# A lower bound for every wave function made of electron pairs in fixed orbitals: one C–C σ bond and one C–H σ bond of methylenecyclobutane

Methylenecyclobutane (C₅H₈, SMILES C=C1CCC1, with its heavy atoms numbered from the left). Bond lengths in Å: C2–C5 1.51; C5–H13 1.09. We keep 4 electrons in 4 localized RHF/6-31G orbitals, and freeze the other 34. Filled in the mean field: 1 = σ(C5–H13), 2 = σ(C2–C5). Empty: 3 = σ*(C2–C5), 4 = σ*(C5–H13). Only h_pp and the Coulomb and exchange integrals are kept, as no others matter below.

H = Σ h_pq E_pq + ½ Σ (pq|rs) (E_pq E_rs − δ_qr E_ps), where E_pq = a†_p↑ a_q↑ + a†_p↓ a_q↓. It is defined by these rounded integrals, in units of 10 millihartree, with h_pq = h_qp and (pq|rs) = (qp|rs) = (rs|pq). Any others are zero.
h11 = −213, h22 = −220, h33 = −126, h44 = −126
(11|11) = 68, (11|22) = 40, (11|33) = 42, (11|44) = 63, (22|22) = 69, (22|33) = 63, (22|44) = 41, (33|33) = 63, (33|44) = 42, (44|44) = 64
(12|12) = 2, (13|13) = 2, (14|14) = 16, (23|23) = 16, (24|24) = 2, (34|34) = 2

Proved bounds are rounded outwards, the gaps between them come from the printed numbers, and a number after “at most” is rounded up. Means, estimates and other approximate numbers below are rounded one at a time, so a list of them can miss its exact total in the last digit, and one that shows as zero may just be small.

Let E be the lowest energy of 4 electrons among states in which each of these orbitals is either empty or doubly occupied (seniority zero). They include perfect pairing, the antisymmetrized geminal power and pair coupled cluster in these orbitals, so a lower bound on E limits the expectation value of H in any of those wave functions.

## Pairs as hard-core bosons

Let b_p = a_p↓ a_p↑ and N_p = b_p†b_p, which is 0 or 1. The b of different orbitals commute, and b_p b_p† = 1 − N_p. On these states
H = Σ_p (2 h_pp + (pp|pp)) N_p + Σ_{p<q} (4 (pp|qq) − 2 K_pq) N_p N_q + Σ_{p<q} K_pq (b_p†b_q + b_q†b_p),
with K_pq = (pq|pq). Count departures from the mean-field state Φ by x_i = 1 − N_i for its filled orbitals and x_a = N_a for its empty ones. Then the first two sums are
D = −573 + 202 x1 + 215 x2 + 195 x3 + 192 x4 + 156 x1x2 − 164 x1x3 − 220 x1x4 − 220 x2x3 − 160 x2x4 + 164 x3x4

## A trial state

Moving a pair from i to a raises D by some Δ. If that were the only excitation, it would have the amplitude −t, with t = K/(Δ/2 + √(Δ²/4 + K²)), and would lower the energy by K t. These are the main ones.

| i → a | K | Δ | t | K t |
| --- | --- | --- | --- | --- |
| 1 → 3 | 2 | 233 | 0.009 | 0.02 |
| 1 → 4 | 16 | 174 | 0.091 | 1.46 |
| 2 → 3 | 16 | 190 | 0.084 | 1.34 |
| 2 → 4 | 2 | 247 | 0.008 | 0.02 |

Tuning the amplitudes numerically for the lowest energy gives
ψ = exp(−0.01 b3†b1 − 0.09 b4†b1 − 0.08 b3†b2 − 0.01 b4†b2) Φ.
Summing exactly over its 6 configurations gives ⟨x⟩ ≈ (0.008, 0.006, 0.006, 0.008). D has the mean −570.346 and the hops −5.466, both rounded up, so E ≤ −575.81.

## A nearly linear bound on D

The squares will need a positive multiple of each x, so first get rid of most of D's products. They are large, but they are nearly those of the square of the total charge. With y_i = −x_i and y_a = x_a, the sum Σ y is zero, so we may subtract (Σ λ_p y_p)(Σ y). That takes λ_p + λ_q from the coefficient of each y_p y_q, and λ_p from that of x_p, as x² = x. If every y_p y_q had the same coefficient, taking each λ to be half of it would remove them all. In general we tune the λ numerically for the best final bound, together with the bounds on the products that remain. That tuning allows the square of any combination of the b, or of the b†, and not only the simpler squares in the next section. Tuning the λ, with general squares and nothing rounded, reaches a lower bound of about −575.86 (computed, not proved). With
λ = (80, 78, 84, 82),
D = −573 + 122 x1 + 137 x2 + 111 x3 + 110 x4 − 2 x1x2 − 58 x1x4 − 58 x2x3 − 2 x3x4
Drop the positive products. Bound each negative one by its own x, using x_p (1 − x_q) ≥ 0:
−2 x1x2 ≥ −2 x2, −58 x1x4 ≥ −26 x1 − 32 x4, −58 x2x3 ≥ −32 x2 − 26 x3, −2 x3x4 ≥ −2 x3
That leaves
D ≥ −573 + 96 x1 + 103 x2 + 83 x3 + 78 x4

## Squares that vanish to first order

To first order in its amplitudes, a state like ψ is annihilated by B_i = b_i† + Σ_a t_ia b_a† and by B_a = b_a + Σ_i t_ia b_i. Subtract Σ z_p B_p†B_p from H. That removes the hop between i and a exactly if t_ia = K_ia/(z_i + z_a). The squares of the B also contain z_p x_p + r_p (1 − x_p), where r_p = Σ_q z_q t_pq², which we round up, and the r are what lowers the bound. A hop c between two filled or two empty orbitals becomes a square when |c| (x_p + x_q) is added, so that is taken from the x too. The z should be as large as all this allows. Subtracting μ Σ y trades the filled orbitals' coefficients against the empty ones'. The numerically tuned value μ = −9 leaves room for
z = (85.9, 92.8, 90.8, 85.9)
B1 = b1† + (2/176.7) b3† + (16/171.8) b4†
B2 = b2† + (16/183.6) b3† + (2/178.7) b4†
B3 = b3 + (2/176.7) b1 + (16/183.6) b2
B4 = b4 + (16/171.8) b1 + (2/178.7) b2

The squares' cross terms also change the hops between two filled or two empty orbitals, to c = K_pq − Σ_s z_s t_ps t_qs. The table below adds up their unrounded sizes for each orbital, and rounds up. The c are about
1.82 for 1–2, 1.82 for 3–4

| orbital | coefficient of x, with μ | z | r | sizes of its leftover hops | what is left |
| --- | --- | --- | --- | --- | --- |
| 1 | 87 | 85.9 | 0.757 | 1.83 | 0.027 |
| 2 | 94 | 92.8 | 0.701 | 1.83 | 0.071 |
| 3 | 92 | 90.8 | 0.716 | 1.82 | 0.096 |
| 4 | 87 | 85.9 | 0.757 | 1.82 | 0.037 |

No leftover is negative. Hence E ≥ −573 − 0.757 − 0.701 − 0.716 − 0.757 = −575.931.

The lower bound is at most 0.13 below the upper bound. Evaluating each nonnegative part in ψ shows where that slack lies.

| part | slack |
| --- | --- |
| the squares for the filled orbitals | 0.01 |
| the squares for the empty orbitals | 0.01 |
| the squares for the leftover hops | 0.07 |
| the products that were dropped or bounded | 0.04 |
| the leftover terms in x, and rounding | 0.00 |

We also tried paying for the hops 1–2 and 3–4 with squares of B_p + B_q, for an estimated gain of up to 0.082. But rounding the new amplitudes left small hops that cost about 0.028, and in all the bound rose by only about 0.04, so we stay with the simpler proof.

## Testing a natural-orbital functional

Piris's functional PNOF7 prescribes the means of x_p x_q and b_p†b_q directly, without a wave function. Pair the orbitals as 1–4 and 2–3, and let φ_p = √(⟨x_p⟩(1 − ⟨x_p⟩)). The two orbitals of a pair are excited together, with ⟨b_i†b_a⟩ = −φ_i. Orbitals of different pairs are excited independently, and yet have ⟨b_p†b_q⟩ = −φ_p φ_q. With ⟨x⟩ = 0.009 and 0.008 for the pairs, which is near its minimum, and 0 for any other orbital, its energy is about −575.92. That is very close to the proved bound, so we draw no conclusion from it.

## Result

So, rounding outwards, −575.94 ≤ E ≤ −575.81 is proved for this Hamiltonian. The window is 0.13 wide (about 1.3 millihartree), against the 2.81 by which the upper bound lies below the mean-field determinant. Diagonalizing in floating point gives E ≈ −575.82, which isn't part of the proof.

# The same method for one C–C σ bond and one C–H σ bond of methylenecyclobutane with its C2–C5 bond stretched to 1.90 Å

Methylenecyclobutane (C₅H₈, SMILES C=C1CCC1, with its heavy atoms numbered from the left), with its C2–C5 bond stretched from 1.51 to 1.90 Å. Bond lengths in Å: C5–H13 1.08. We keep 4 electrons in 4 localized RHF/6-31G orbitals, and freeze the other 34. Filled in the mean field: 1 = σ(C5–H13), 2 = σ(C2–C5). Empty: 3 = σ*(C2–C5), 4 = σ*(C5–H13). Only h_pp and the Coulomb and exchange integrals are kept, as no others matter below.

H = Σ h_pq E_pq + ½ Σ (pq|rs) (E_pq E_rs − δ_qr E_ps), where E_pq = a†_p↑ a_q↑ + a†_p↓ a_q↓. It is defined by these rounded integrals, in units of 10 millihartree, with h_pq = h_qp and (pq|rs) = (qp|rs) = (rs|pq). Any others are zero.
h11 = −209, h22 = −176, h33 = −131, h44 = −118
(11|11) = 69, (11|22) = 37, (11|33) = 39, (11|44) = 64, (22|22) = 55, (22|33) = 53, (22|44) = 37, (33|33) = 55, (33|44) = 39, (44|44) = 64
(12|12) = 2, (13|13) = 2, (14|14) = 16, (23|23) = 16, (24|24) = 1, (34|34) = 2

Let E be the lowest energy of 4 electrons among states in which each of these orbitals is either empty or doubly occupied (seniority zero).

## Pairs as hard-core bosons

On these states
H = Σ_p (2 h_pp + (pp|pp)) N_p + Σ_{p<q} (4 (pp|qq) − 2 K_pq) N_p N_q + Σ_{p<q} K_pq (b_p†b_q + b_q†b_p),
with K_pq = (pq|pq). Count departures from the mean-field state Φ by x_i = 1 − N_i for its filled orbitals and x_a = N_a for its empty ones. Then the first two sums are
D = −502 + 205 x1 + 153 x2 + 125 x3 + 198 x4 + 144 x1x2 − 152 x1x3 − 224 x1x4 − 180 x2x3 − 146 x2x4 + 152 x3x4

## A trial state

| i → a | K | Δ | t | K t |
| --- | --- | --- | --- | --- |
| 1 → 3 | 2 | 178 | 0.011 | 0.02 |
| 1 → 4 | 16 | 179 | 0.089 | 1.42 |
| 2 → 3 | 16 | 98 | 0.1591 | 2.55 |
| 2 → 4 | 1 | 205 | 0.0049 | 0.00 |

Tuning the amplitudes numerically for the lowest energy gives
ψ = exp(−0.01 b3†b1 − 0.09 b4†b1 − 0.16 b3†b2) Φ.
Summing exactly over its 5 configurations gives ⟨x⟩ ≈ (0.008, 0.025, 0.025, 0.008). D has the mean −498.099 and the hops −7.877, both rounded up, so E ≤ −505.97.

## A nearly linear bound on D

With y_i = −x_i and y_a = x_a, the sum Σ y is zero, so we may subtract (Σ λ_p y_p)(Σ y). Tuning the λ, with general squares and nothing rounded, reaches a lower bound of about −506.00 (computed, not proved). With
λ = (85, 60, 67, 86),
D = −502 + 120 x1 + 93 x2 + 58 x3 + 112 x4 − x1x2 − 53 x1x4 − 53 x2x3 − x3x4
Drop the positive products. Bound each negative one by its own x, using x_p (1 − x_q) ≥ 0:
−x1x2 ≥ −x1, −53 x1x4 ≥ −53 x4, −53 x2x3 ≥ −53 x2, −x3x4 ≥ −x4
That leaves
D ≥ −502 + 119 x1 + 40 x2 + 58 x3 + 58 x4

## Squares that vanish to first order

Subtract Σ z_p B_p†B_p from H. That removes the hop between i and a exactly if t_ia = K_ia/(z_i + z_a). The numerically tuned value μ = 9 leaves room for
z = (126.5, 48.4, 48.5, 48.2)
B1 = b1† + (2/175) b3† + (16/174.7) b4†
B2 = b2† + (16/96.9) b3† + (1/96.6) b4†
B3 = b3 + (2/175) b1 + (16/96.9) b2
B4 = b4 + (16/174.7) b1 + (1/96.6) b2

The squares' cross terms also change the hops between two filled or two empty orbitals, to c = K_pq − Σ_s z_s t_ps t_qs. The table below adds up their unrounded sizes for each orbital, and rounds up. The c are about
1.86 for 1–2, 1.78 for 3–4

| orbital | coefficient of x, with μ | z | r | sizes of its leftover hops | what is left |
| --- | --- | --- | --- | --- | --- |
| 1 | 128 | 126.5 | 0.411 | 1.87 | 0.041 |
| 2 | 49 | 48.4 | 1.328 | 1.87 | 0.058 |
| 3 | 49 | 48.5 | 1.337 | 1.79 | 0.047 |
| 4 | 49 | 48.2 | 1.067 | 1.79 | 0.077 |

No leftover is negative. Hence E ≥ −502 − 0.411 − 1.328 − 1.337 − 1.067 = −506.143.

The lower bound is at most 0.18 below the upper bound.

| part | slack |
| --- | --- |
| the squares for the filled orbitals | 0.01 |
| the squares for the empty orbitals | 0.01 |
| the squares for the leftover hops | 0.13 |
| the products that were dropped or bounded | 0.02 |
| the leftover terms in x, and rounding | 0.01 |

## Putting the other hops to work

A hop K between two filled or two empty orbitals was paid for by the plain square of b_p + b_q or its adjoint, which doesn't vanish on ψ. Use the square of B_p + B_q instead. It pays for part of the main hops as well, and should win back up to about K Σ_s (t_ps + t_qs)².

| hop | K | estimated gain |
| --- | --- | --- |
| 1–2 | 2 | 0.08 |
| 3–4 | 2 | 0.08 |

Do this for 1–2 and 3–4. So subtract Σ Z_pq B_p†B_q, where the matrix Z has z on its diagonal and these K off it, and is positive definite. The amplitudes must now solve Σ_j Z_ij t_ja + Σ_b t_ib Z_ba = K_ia, and r_p = Σ t_pq Z_qs t_sp. With μ = 9, take
z = (128.2, 50.1, 50.1, 49.8)
B1 = b1† + 0.0084 b3† + 0.0897 b4†
B2 = b2† + 0.1594 b3† + 0.005 b4†
B3 = b3 + 0.0084 b1 + 0.1594 b2
B4 = b4 + 0.0897 b1 + 0.005 b2

The squares' cross terms also change the hops between two filled or two empty orbitals, to c = K_pq − Z_pq − Σ t_ps Z_su t_uq. The table below adds up their unrounded sizes for each orbital, and rounds up. The c are about
−0.12 for 1–2, −0.17 for 3–4

| orbital | coefficient of x, with μ | z | r | sizes of its leftover hops | what is left |
| --- | --- | --- | --- | --- | --- |
| 1 | 128 | 128.2 | 0.408 | 0.12 | 0.088 |
| 2 | 49 | 50.1 | 1.278 | 0.12 | 0.058 |
| 3 | 49 | 50.1 | 1.288 | 0.17 | 0.018 |
| 4 | 49 | 49.8 | 1.035 | 0.17 | 0.065 |

No leftover is negative. Rounding the amplitudes leaves hops between filled and empty orbitals whose sizes add up to at most 0.015. Hence E ≥ −502 − 0.408 − 1.278 − 1.288 − 1.035 − 0.015 = −506.024.

The lower bound is at most 0.06 below the upper bound.

| part | slack |
| --- | --- |
| the squares for the filled orbitals | 0.00 |
| the squares for the empty orbitals | 0.00 |
| the squares for the leftover hops | 0.01 |
| the products that were dropped or bounded | 0.02 |
| the leftover terms in x, and rounding | 0.02 |
| rounding of the total and of the rows above | 0.01 |

## Testing a natural-orbital functional

Piris's functional PNOF7 prescribes the means of x_p x_q and b_p†b_q directly, without a wave function. Pair the orbitals as 1–4 and 2–3, and let φ_p = √(⟨x_p⟩(1 − ⟨x_p⟩)). With ⟨x⟩ = 0.009 and 0.027 for the pairs, which is near its minimum, and 0 for any other orbital, its energy is about −506.17. That is below the bound, so no paired state has these means, and some part of the proof must be negative for them.

| part | value for PNOF7 |
| --- | --- |
| the squares for the filled orbitals | −0.11 |
| the squares for the empty orbitals | −0.09 |
| the squares for the leftover hops | 0.02 |
| the products that were dropped or bounded | 0.02 |
| the leftover terms in x, and rounding | 0.02 |
| rounding of the total and of the rows above | −0.01 |

## Result

So, rounding outwards, −506.03 ≤ E ≤ −505.97 is proved for this Hamiltonian. The window is 0.06 wide (about 0.60 millihartree), against the 3.97 by which the upper bound lies below the mean-field determinant. Diagonalizing in floating point gives E ≈ −505.98, which isn't part of the proof.

# The same method for one C–C σ bond and one C–H σ bond of methylenecyclobutane with its C2–C5 bond stretched to 2.30 Å

Methylenecyclobutane (C₅H₈, SMILES C=C1CCC1, with its heavy atoms numbered from the left), with its C2–C5 bond stretched from 1.51 to 2.30 Å. Bond lengths in Å: C5–H13 1.07. We keep 4 electrons in 4 localized RHF/6-31G orbitals, and freeze the other 34. Filled in the mean field: 1 = σ(C5–H13), 2 = σ(C2–C5). Empty: 3 = σ*(C2–C5), 4 = σ*(C5–H13). Only h_pp and the Coulomb and exchange integrals are kept, as no others matter below.

H = Σ h_pq E_pq + ½ Σ (pq|rs) (E_pq E_rs − δ_qr E_ps), where E_pq = a†_p↑ a_q↑ + a†_p↓ a_q↓. It is defined by these rounded integrals, in units of 10 millihartree, with h_pq = h_qp and (pq|rs) = (qp|rs) = (rs|pq). Any others are zero.
h11 = −205, h22 = −147, h33 = −126, h44 = −113
(11|11) = 70, (11|22) = 34, (11|33) = 37, (11|44) = 64, (22|22) = 46, (22|33) = 45, (22|44) = 34, (33|33) = 49, (33|44) = 37, (44|44) = 65
(12|12) = 2, (13|13) = 2, (14|14) = 16, (23|23) = 16, (24|24) = 1, (34|34) = 2

Let E be the lowest energy of 4 electrons among states in which each of these orbitals is either empty or doubly occupied (seniority zero).

## Pairs as hard-core bosons

On these states
H = Σ_p (2 h_pp + (pp|pp)) N_p + Σ_{p<q} (4 (pp|qq) − 2 K_pq) N_p N_q + Σ_{p<q} K_pq (b_p†b_q + b_q†b_p),
with K_pq = (pq|pq). Count departures from the mean-field state Φ by x_i = 1 − N_i for its filled orbitals and x_a = N_a for its empty ones. Then the first two sums are
D = −456 + 208 x1 + 116 x2 + 89 x3 + 197 x4 + 132 x1x2 − 144 x1x3 − 224 x1x4 − 148 x2x3 − 134 x2x4 + 144 x3x4

## A trial state

| i → a | K | Δ | t | K t |
| --- | --- | --- | --- | --- |
| 1 → 3 | 2 | 153 | 0.013 | 0.03 |
| 1 → 4 | 16 | 181 | 0.0877 | 1.40 |
| 2 → 3 | 16 | 57 | 0.2615 | 4.18 |
| 2 → 4 | 1 | 179 | 0.006 | 0.01 |

Tuning the amplitudes numerically for the lowest energy gives
ψ = exp(−0.01 b3†b1 − 0.09 b4†b1 − 0.26 b3†b2) Φ.
Summing exactly over its 5 configurations gives ⟨x⟩ ≈ (0.008, 0.063, 0.063, 0.008). D has the mean −450.92 and the hops −10.67, both rounded up, so E ≤ −461.59.

## A nearly linear bound on D

With y_i = −x_i and y_a = x_a, the sum Σ y is zero, so we may subtract (Σ λ_p y_p)(Σ y). Tuning the λ, with general squares and nothing rounded, reaches a lower bound of about −461.62 (computed, not proved). With
λ = (88, 44, 56, 90),
D = −456 + 120 x1 + 72 x2 + 33 x3 + 107 x4 − 46 x1x4 − 48 x2x3 − 2 x3x4
Drop the positive products. Bound each negative one by its own x, using x_p (1 − x_q) ≥ 0:
−46 x1x4 ≥ −46 x4, −48 x2x3 ≥ −48 x2, −2 x3x4 ≥ −2 x4
That leaves
D ≥ −456 + 120 x1 + 24 x2 + 33 x3 + 59 x4

## Squares that vanish to first order

Subtract Σ z_p B_p†B_p from H. That removes the hop between i and a exactly if t_ia = K_ia/(z_i + z_a). The numerically tuned value μ = 5 leaves room for
z = (123.5, 29.3, 28.4, 53.2)
B1 = b1† + (2/151.9) b3† + (16/176.7) b4†
B2 = b2† + (16/57.7) b3† + (1/82.5) b4†
B3 = b3 + (2/151.9) b1 + (16/57.7) b2
B4 = b4 + (16/176.7) b1 + (1/82.5) b2

The squares' cross terms also change the hops between two filled or two empty orbitals, to c = K_pq − Σ_s z_s t_ps t_qs. The table below adds up their unrounded sizes for each orbital, and rounds up. The c are about
1.84 for 1–2, 1.75 for 3–4

| orbital | coefficient of x, with μ | z | r | sizes of its leftover hops | what is left |
| --- | --- | --- | --- | --- | --- |
| 1 | 125 | 123.5 | 0.442 | 1.84 | 0.102 |
| 2 | 29 | 29.3 | 2.192 | 1.84 | 0.052 |
| 3 | 28 | 28.4 | 2.275 | 1.76 | 0.115 |
| 4 | 54 | 53.2 | 1.017 | 1.76 | 0.057 |

No leftover is negative. Hence E ≥ −456 − 0.442 − 2.192 − 2.275 − 1.017 = −461.926.

The lower bound is at most 0.34 below the upper bound.

| part | slack |
| --- | --- |
| the squares for the filled orbitals | 0.01 |
| the squares for the empty orbitals | 0.02 |
| the squares for the leftover hops | 0.27 |
| the products that were dropped or bounded | 0.02 |
| the leftover terms in x, and rounding | 0.01 |
| rounding of the total and of the rows above | 0.01 |

## Putting the other hops to work

A hop K between two filled or two empty orbitals was paid for by the plain square of b_p + b_q or its adjoint, which doesn't vanish on ψ. Use the square of B_p + B_q instead.

| hop | K | estimated gain |
| --- | --- | --- |
| 1–2 | 2 | 0.19 |
| 3–4 | 2 | 0.19 |

Do this for 1–2 and 3–4. So subtract Σ Z_pq B_p†B_q, where the matrix Z has z on its diagonal and these K off it, and is positive definite. The amplitudes must now solve Σ_j Z_ij t_ja + Σ_b t_ib Z_ba = K_ia, and r_p = Σ t_pq Z_qs t_sp. With μ = 5, take
z = (125.2, 30.9, 29.9, 54.7)
B1 = b1† + 0.0084 b3† + 0.0888 b4†
B2 = b2† + 0.2628 b3† + 0.0035 b4†
B3 = b3 + 0.0084 b1 + 0.2628 b2
B4 = b4 + 0.0888 b1 + 0.0035 b2

The squares' cross terms also change the hops between two filled or two empty orbitals, to c = K_pq − Z_pq − Σ t_ps Z_su t_uq. The table below adds up their unrounded sizes for each orbital, and rounds up. The c are about
−0.13 for 1–2, −0.17 for 3–4

| orbital | coefficient of x, with μ | z | r | sizes of its leftover hops | what is left |
| --- | --- | --- | --- | --- | --- |
| 1 | 125 | 125.2 | 0.437 | 0.13 | 0.107 |
| 2 | 29 | 30.9 | 2.07 | 0.13 | 0.04 |
| 3 | 28 | 29.9 | 2.152 | 0.17 | 0.082 |
| 4 | 54 | 54.7 | 0.989 | 0.17 | 0.119 |

No leftover is negative. Rounding the amplitudes leaves hops between filled and empty orbitals whose sizes add up to at most 0.012. Hence E ≥ −456 − 0.437 − 2.07 − 2.152 − 0.989 − 0.012 = −461.66.

The lower bound is at most 0.07 below the upper bound.

| part | slack |
| --- | --- |
| the squares for the filled orbitals | 0.00 |
| the squares for the empty orbitals | 0.00 |
| the squares for the leftover hops | 0.02 |
| the products that were dropped or bounded | 0.02 |
| the leftover terms in x, and rounding | 0.02 |
| rounding of the total and of the rows above | 0.01 |

## Testing a natural-orbital functional

Piris's functional PNOF7 prescribes the means of x_p x_q and b_p†b_q directly, without a wave function. Pair the orbitals as 1–4 and 2–3, and let φ_p = √(⟨x_p⟩(1 − ⟨x_p⟩)). With ⟨x⟩ = 0.009 and 0.068 for the pairs, which is near its minimum, and 0 for any other orbital, its energy is about −461.91. That is below the bound, so no paired state has these means, and some part of the proof must be negative for them.

| part | value for PNOF7 |
| --- | --- |
| the squares for the filled orbitals | −0.18 |
| the squares for the empty orbitals | −0.15 |
| the squares for the leftover hops | 0.04 |
| the products that were dropped or bounded | 0.02 |
| the leftover terms in x, and rounding | 0.03 |
| rounding of the total and of the rows above | −0.01 |

## Result

So −461.66 ≤ E ≤ −461.59 is proved for this Hamiltonian. The window is 0.07 wide (about 0.70 millihartree), against the 5.59 by which the upper bound lies below the mean-field determinant. Diagonalizing in floating point gives E ≈ −461.60, which isn't part of the proof.